Frustrating spins 1/2 on an elongated square bipyramid

All 10 sites have spin s = 1/2. H = Σ J Sᵢ·Sⱼ over 20 bonds:
J = 3 on 1–2, 1–4, 1–5, 2–3, 2–6, 3–4, 3–7, 4–8, 5–6, 5–8, 6–7, 6–10, 7–8, 8–10
J = 1 on 1–9, 3–9
J = x on 2–9, 4–9, 5–10, 7–10
As x rises from 0, bound the first point x* at which the ground state's total spin changes.

Bounds are rounded outwards (lower ones down, upper ones up), and the intercepts and slopes of the states' lines are rounded up. Percentages come from the printed bounds.

Write H = A + xB. For x ≤ 0, Lieb–Mattis applies to the sublattices {1,3,6,8} and {2,4,5,7,9,10}, of spins 4×1/2 = 2 and 6×1/2 = 3, so S = 1. Let E be the lowest energy with S = 1, and F that of the other 5 sectors. Certified diagonalization (<0.1 s) gives, at x = 0:
S | multiplets | energy ≥ | slope ⟨B⟩ ≤
0 | 42 | −15.456 | −0.055
1 | 90 | −16.162 | 0.844
2 | 75 | −12.559 | 0.796
3 | 35 | −6.856 | 0.816
4 | 9 | 1.165 | 0.917
The one sector left out has energy ≥ 10.999.

Split B into solvable pieces, with S(…) summing spins:
  S₉·S(2,4) ≥ −(1/2)×(1 + 1) = −1
  S₁₀·S(5,7) ≥ −(1/2)×(1 + 1) = −1
So B ≥ −1 − 1 = −2. By Weyl, F ≥ −15.456 − 2x while E's state at x = 0 gives E ≤ −16.161 + 0.844x, so x* ≥ 0.705/2.844 ≥ 0.247.

E and F are concave, so they lie above their chords and below their states' lines ⟨A⟩ + x⟨B⟩. The spin holds while one of E's lines is under F's chords, and has changed once one of F's lines is under E's chords. A coarse scan first finds the spin changed at x = 1, so start there.
x = 1: E ≥ −15.387 with line −16.065 + 0.679x, and F ≥ −15.627 (S = 0) with line −15.356 − 0.269x.
  −16.065 + 0.679x minus F's chord is −0.609 at 0 and 0.241 at 1, so x* ≥ 1×0.609/0.85 ≥ 0.716.
  −15.356 − 0.269x minus E's chord is 0.806 at 0 and −0.238 at 1, so x* ≤ 1×0.806/1.044 ≤ 0.773.
x = 0.75: E ≥ −15.564 with line −16.117 + 0.739x, and F ≥ −15.565 (S = 0) with line −15.395 − 0.225x.
  −16.117 + 0.739x minus F's chord is −0.661 at 0 and 0.00225 at 0.75, so x* ≥ 0.75×0.661/0.66325 ≥ 0.7474.
  −15.395 − 0.225x minus E's chord is 0.00025 at 0.75 and −0.233 at 1, so x* ≤ 0.75 + 0.25×0.00025/0.23325 ≤ 0.7503.
x = 0.749: E ≥ −15.5648 with line −16.1176 + 0.7383x, and F ≥ −15.5642 (S = 0) with line −15.3955 − 0.2251x.
  [0, 0.749] is safe: at worst, at 0.749, −15.5646 < −15.5642.
  −16.1176 + 0.7383x minus F's chord is −0.0004133 at 0.749 and 0.001125 at 0.75, so x* ≥ 0.749 + 0.001×0.0004133/0.0015383 ≥ 0.7492.
  −15.3955 − 0.2251x minus E's chord is 0.0007001 at 0.749 and −0.000325 at 0.75, so x* ≤ 0.749 + 0.001×0.0007001/0.0010251 ≤ 0.7497.

So 0.7492 ≤ x* ≤ 0.7497. The width is 0.067% of the lower end, and Weyl's bound reached 33% of that end. To first order in x, S = 0 would cross at (−15.456 + 16.162)/(0.844 + 0.055) ≈ 0.785. Classical spins start to cant near 0.877. Further diagonalization finds a ground state with S = 0 at x = 0.752, 1, 1.5, 2 and 3; S = 1 at x = 5 and 10.